An expectation value from energy bounds for a quartic single well

A particle on the line has H = −d²/dx² + V with V = 2x⁴ − 2x³ − 4x (ħ²/2m = 1). E₀ is its lowest energy. Enclose ⟨x⟩₀, the average in the eigenstate of energy E₀.

Bounds are rounded outwards (lower ones down, upper ones up). Gaps and percentages come from the rounded numbers as printed.

If H + λO ≥ e, then E₀ + λ⟨O⟩₀ ≥ e. With an upper bound on E₀, each sign of λ bounds ⟨O⟩₀ from one side. Here O = x. Take ψ = φ = e^(−5(x − 5/6)²/4), so that ψ′/φ = 25/12 − 5x/2. Averaging over the normalized φ², x is Gaussian with mean 5/6 and variance 1/5, so ⟨x⟩ = 5/6, ⟨x²⟩ = 161/180, ⟨x³⟩ = 233/216 and ⟨x⁴⟩ = 46513/32400. Then
  kinetic = ⟨25x²/4 − 125x/12 + 625/144⟩ = 805/144 − 625/72 + 625/144 = 5/4
  potential = ⟨2x⁴ − 2x³ − 4x⟩ = 46513/16200 − 233/108 − 10/3 = −42437/16200
and E₀ ≤ 5/4 − 42437/16200 < −1.369. That decimal is used below.

For real W(x), integrating ‖ψ′ + Wψ‖² by parts gives H = A†A + U, with A = d/dx + W and U = V + W′ − W². As A†A ≥ 0, H ≥ inf U, and a number lies under U if the difference can be written with no negative term.

With λ = 2, V becomes 2x⁴ − 2x³ − 2x. For W = x² − 1/2,
  W′ = 2x and W² = x⁴ − x² + 1/4
  U = x⁴ − 2x³ + x² − 1/4
  U + 1/4 = x⁴ − 2x³ + x² = x²(x − 1)² ≥ 0
so H + 2O ≥ −1/4 = −0.25. Hence ⟨O⟩₀ ≥ (−1/4 + 1.369)/2 = 1119/2000 > 0.559.

With λ = −2, V becomes 2x⁴ − 2x³ − 6x. For W = 19x²/16 + x/4 − 7/4,
  W′ = 19x/8 + 1/4 and W² = 361x⁴/256 + 19x³/32 − 131x²/32 − 7x/8 + 49/16
  U = 151x⁴/256 − 83x³/32 + 131x²/32 − 11x/4 − 45/16
  U + 7/2 = (151/256)(x² − 332x/151 + 1)² + (1/16)(x − 5/4)² + 3x²/19328 ≥ 0
so H − 2O ≥ −7/2 = −3.5. Hence ⟨O⟩₀ ≤ (−7/2 + 1.369)/(−2) = 2131/2000 < 1.066.

So 0.559 ≤ ⟨x⟩₀ ≤ 1.066, a gap of 110% of the observable's standard deviation (0.463). Numerically (uncertified) ⟨x⟩₀ ≈ 0.8959. On the same scale the lower bound misses it by 73%, and the upper by 37%.